Band bottom of a face-centred cubic array of antidots with space group F4̄3m

A particle in the infinite continuum has H = −∇²/(4π²) + V. The cell is spanned by perpendicular vectors of length 1, with extra translations (0, 1/2, 1/2), (1/2, 0, 1/2) and (1/2, 1/2, 0). With centres in fractional coordinates, V = 6 in a ball of radius 0.18 centred at (1/4, 1/4, 3/4); V = 6 in a ball of radius 0.09 centred at (0, 0, 0); and V = 0 elsewhere. Bound its least energy E₀.

Bounds are rounded outwards (lower ones down, upper ones up), and each term in a sum's upper bound is rounded up. Percentage widths come from the printed numbers.

The balls fill f = 4×(4π/3)×0.18³ ≈ 0.0977161 and 4×(4π/3)×0.09³ ≈ 0.0122145 of the cell. So ⟨V⟩ ≈ 0.65958, its variance is σ² ≈ 3.5225, and 0 ≤ E₀ ≤ 0.660. Wave vectors are listed in the reciprocal basis, so exp(2πi G·r) is periodic for integers G = (h, j, l) that are all even or all odd, and |G|² = h² + j² + l². The ground state is periodic, and every wave but the constant has kinetic energy t = |G|² ≥ 3. Temple's bound is ⟨V⟩ − σ²/(3 − ⟨V⟩) ≥ −0.85, no better than min V. Capping all those t at 3 lowers H to 3 + V minus 3 times the projector on the constant. So E is a lower bound if 3 + V − E is positive, with harmonic mean at least 3. At E = 0.225 that mean is 1/(0.0977161/8.775 + 0.0122145/8.775 + 0.8900694/2.775) ≈ 3.0005.

The Fourier coefficients are V(G) = Σ V f F S, where F = 3(sin x − x cos x)/x³ at x = 2π|G| × radius, and S is the mean of exp(−2πi G·r) over the centres. Let w sum |V(G)|² over a set of equivalent G, so that by Parseval the w total σ². Off the constant, H ≥ t, so by the Schur complement any E below 3 with Σ w/(t − E) ≤ ⟨V⟩ − E is a lower bound. Try E = −0.008, with F and w calculated from unrounded values:

G | count | t | x | F | S | w | w/(t + 0.008) ≤
(1, 1, 1) | 8 | 3 | 1.96, 0.98 | 0.665, 0.907 | −i, 1 | 1.2525 | 0.4164
(2, 0, 0) | 6 | 4 | 2.26, 1.13 | 0.573, 0.878 | −1, 1 | 0.4436 | 0.1107
(2, 2, 0) | 12 | 8 | 3.20, 1.60 | 0.287, 0.766 | 1, 1 | 0.6059 | 0.0757
(3, 1, 1) | 24 | 11 | 3.75, 1.88 | 0.142, 0.690 | i, 1 | 0.2284 | 0.0208
(2, 2, 2) | 8 | 12 | 3.92, 1.96 | 0.105, 0.665 | −1, 1 | 0.00125 | 0.0002
(4, 0, 0) | 6 | 16 | 4.52, 2.26 | −0.004, 0.573 | 1, 1 | 0.00935 | 0.0006
(3, 3, 1) | 24 | 19 | 4.93, 2.46 | −0.051, 0.510 | −i, 1 | 0.0551 | 0.0029
(4, 2, 0) | 24 | 20 | 5.06, 2.53 | −0.062, 0.490 | −1, 1 | 0.1245 | 0.0063

The remaining 0.802, or 23% of σ², has t ≥ 24 and adds at most 0.0335. The total, 0.6671, is under ⟨V⟩ − E ≥ 0.6675, so E₀ ≥ −0.008, which is worse than 0.225, and even than min V.

Now keep all waves below t = Λ, and write [g] for a function's matrix in them. Schur's bound subtracts ([V²] − [V]²)/(Λ − E) from [V]. Capping the kinetic energy at Λ replaces [V] by [1/(Λ + V − E)]⁻¹ − Λ + E, since a positive g is at least [1/g]⁻¹. Either way, E is a lower bound if t plus that matrix has no eigenvalue below E.

waves | Λ | Ritz (upper) | Schur | capped | width/(⟨V⟩ − E₀) | time
1 | 3 | 0.66 | −0.39 | 0.22 | 136% | 3 ms
15 | 8 | 0.373 | 0.252 | 0.298 | 23% | 4 ms
59 | 16 | 0.348 | 0.311 | 0.319 | 9.0% | 9 ms
169 | 32 | 0.3385 | 0.3287 | 0.3295 | 2.8% | 74 ms
411 | 56 | 0.3371 | 0.3324 | 0.3327 | 1.4% | 0.7 s
965 | 99 | 0.3362 | 0.3341 | 0.3342 | 0.62% | 8.5 s

So 0.3342 ≤ E₀ ≤ 0.3362. The table's percentages take ⟨V⟩ − E₀ as 0.32338. From 169 waves on, the width falls about as Λ^−1.3. The Ritz state has kinetic energy 0.16, and 2.3% and 0.65% of its weight in the two sets of balls, which fill 9.8% and 1.2%.

Second-order perturbation theory has Σw/t ≈ 0.4175 + 0.1109 + 0.0757 + 0.0208 + 0.0001 + 0.0006 + 0.0029 + 0.0062, plus at most 0.0335. Its energy, in [−0.009, 0.025], is provably too low.

At other strengths:

V scaled by | ⟨V⟩ | capped, one wave | E₀ from 411 waves
−1 | −0.660 | −3.557 | [−2.261, −2.239]
0.25 | 0.165 | 0.112 | [0.1320, 0.1326]
1 | 0.660 | 0.225 | [0.3327, 0.3371]
4 | 2.638 | 0.296 | [0.555, 0.579]